Closed-walk bounds for the Γ-matrix Kitaev model on the stacked square-kagome lattice, K = (3, 2, 1, 2)

Eight-level systems, each with seven anticommuting Hermitian matrices Γ that square to 1, sit on the infinite stacked square-kagome lattice (identical layers directly above each other). Its 3D cell has six sites (A1, A2, B1 to B4), and B2(0,1,0) is B2 shifted by (0,1,0) cells. Each cell's 18 bonds form four symmetry classes:
class 1, K₁ = 3: A1–B1, A1–B2(0,1,0), A1–B3, A1–B4(0,1,0), A2–B1(−1,0,0), A2–B2(−1,0,0), A2–B3, A2–B4 (in a layer, making sheets)
class 2, K₂ = 2: B1–B2, B1–B3, B2–B4, B3–B4 (in a layer, making squares)
class 3, K₃ = 1: A1–A1(0,0,1), A2–A2(0,0,1) (between layers, making chains)
class 4, K₄ = 2: B1–B1(0,0,1), B2–B2(0,0,1), B3–B3(0,0,1), B4–B4(0,0,1) (between layers, making chains)
A site uses a different Γ for each of its bonds in H = Σ K ΓᵢΓⱼ. Bound the ground-state energy per site, e, without assuming a flux sector.

Bounds are rounded outwards (lower ones down, upper ones up), and any percentage after “over” down. Gaps come from the printed bounds.

Kitaev's mapping turns H into free Majorana fermions with conserved bond signs uᵢⱼ = −uⱼᵢ = ±1. For the best signs, e = −⟨|ε|⟩/2, averaged over the eigenvalues ε of Mᵢⱼ = iKuᵢⱼ. Row sums show |ε| ≤ 14. The moments μₙ = ⟨εⁿ⟩ count closed walks, and odd loops cancel against their reverses. Let w₁, w₂, w₃ be the mean product of iu around these loops, from −1 (π flux) to 1:
w₁: A1–B1–B1(0,0,1)–A1(0,0,1), eight squares a cell
w₂: B1–B2–B2(0,0,1)–B1(0,0,1), four squares a cell
w₃: B1–B2–B4–B3, one square a cell
With ΣK² = 38 at A1 and 34 at B1,
  μ₂ = 106/3
  μ₄ = 6734/3 + 192w₁ + (256/3)w₂ + (64/3)w₃
  μ₆ = 507940/3 + 34848w₁ + 15360w₂ + 3840w₃ + 17752v
where −1 ≤ v ≤ 1 averages the 66 further loops a cell that 6 steps can trace.

Cauchy–Schwarz gives e ≥ −√μ₂/2 ≥ −2.9721. An even polynomial that touches t = |ε| from above at 4 and 9 uses more:
  265680 + 26365t² − 230t⁴ + t⁶ − 158184t = (t − 4)²(t − 9)²(205 + 26t + t²) ≥ 0.
Averaging gives 158184⟨|ε|⟩ ≤ 2550850/3 − 9312w₁ − (12800/3)w₂ − (3200/3)w₃ + 17752v, which is at most 2648042/3, at w₁ = −1, w₂ = −1, w₃ = −1 and v = 1. So e ≥ −1324021/474552 > −2.7901.

For a trial sector, take u = 1 along each bond as listed, but −1 on A1–B1, A1–B4(0,1,0), A2–B2(−1,0,0), B3–B4, A2–A2(0,0,1), B2–B2(0,0,1), A1(0,0,1)–B3(0,0,1), B1(0,0,1)–B3(0,0,1), A2(0,0,1)–A2(0,0,2) and B2(0,0,1)–B2(0,0,2), repeated by (1,0,1), (0,1,1) and (0,0,2). Then w₁ = −1, w₂ = −1 and w₃ = −1, and this sector has μ₄ = 1946 and μ₆ = 395980/3. Hölder's inequality gives e ≤ −√(μ₂³/μ₄)/2 ≤ −2.3805, and polynomials under |ε| of degree 8 and 32 give −2.6413 and −2.7397. An uncertified band sum is −2.7430.

Any even polynomial above |ε| on [0, 14] bounds e from below once every loop is given its worst flux. A linear program picks one of each degree, and Sturm's theorem checks it. The last two columns describe the uncertified optimum, and like the gap they use the loop relations.
degree | loop types | e ≥ | with loop relations | relative gap to −2.7397 | touches at t | w₁, w₂, w₃
2 | 0 | −2.9721 | −2.9721 | 8.5% | 5.9 | –
4 | 3 | −2.8945 | −2.8945 | 5.7% | 5.6, 14.0 | −1, −1, −1
6 | 16 | −2.7881 | −2.7846 | 1.6% | 4.1, 8.6 | −1, −1, −1
8 | 91 | −2.7881 | −2.7775 | 1.4% | 4.0, 8.4, 14.0 | −1, −1, −1
The 1096 loop relations at degree 8 are among the linear inequalities that follow when two loops' signs fix that of a third.

The best lower bound is the table's entry for degree 8 with loop relations, from a separate polynomial that isn't printed. So −2.7775 ≤ e ≤ −2.7397. At degree 8 with the loop relations, w₁ ≥ −0.05 would force e ≥ −2.7394, so over 52% of those squares have π flux; and w₂ ≥ 0.37 would force e ≥ −2.7394, so over 31% of those squares have π flux. The 0.0378 between the bounds is too wide for this energy argument to fix the sign of w₂ or w₃.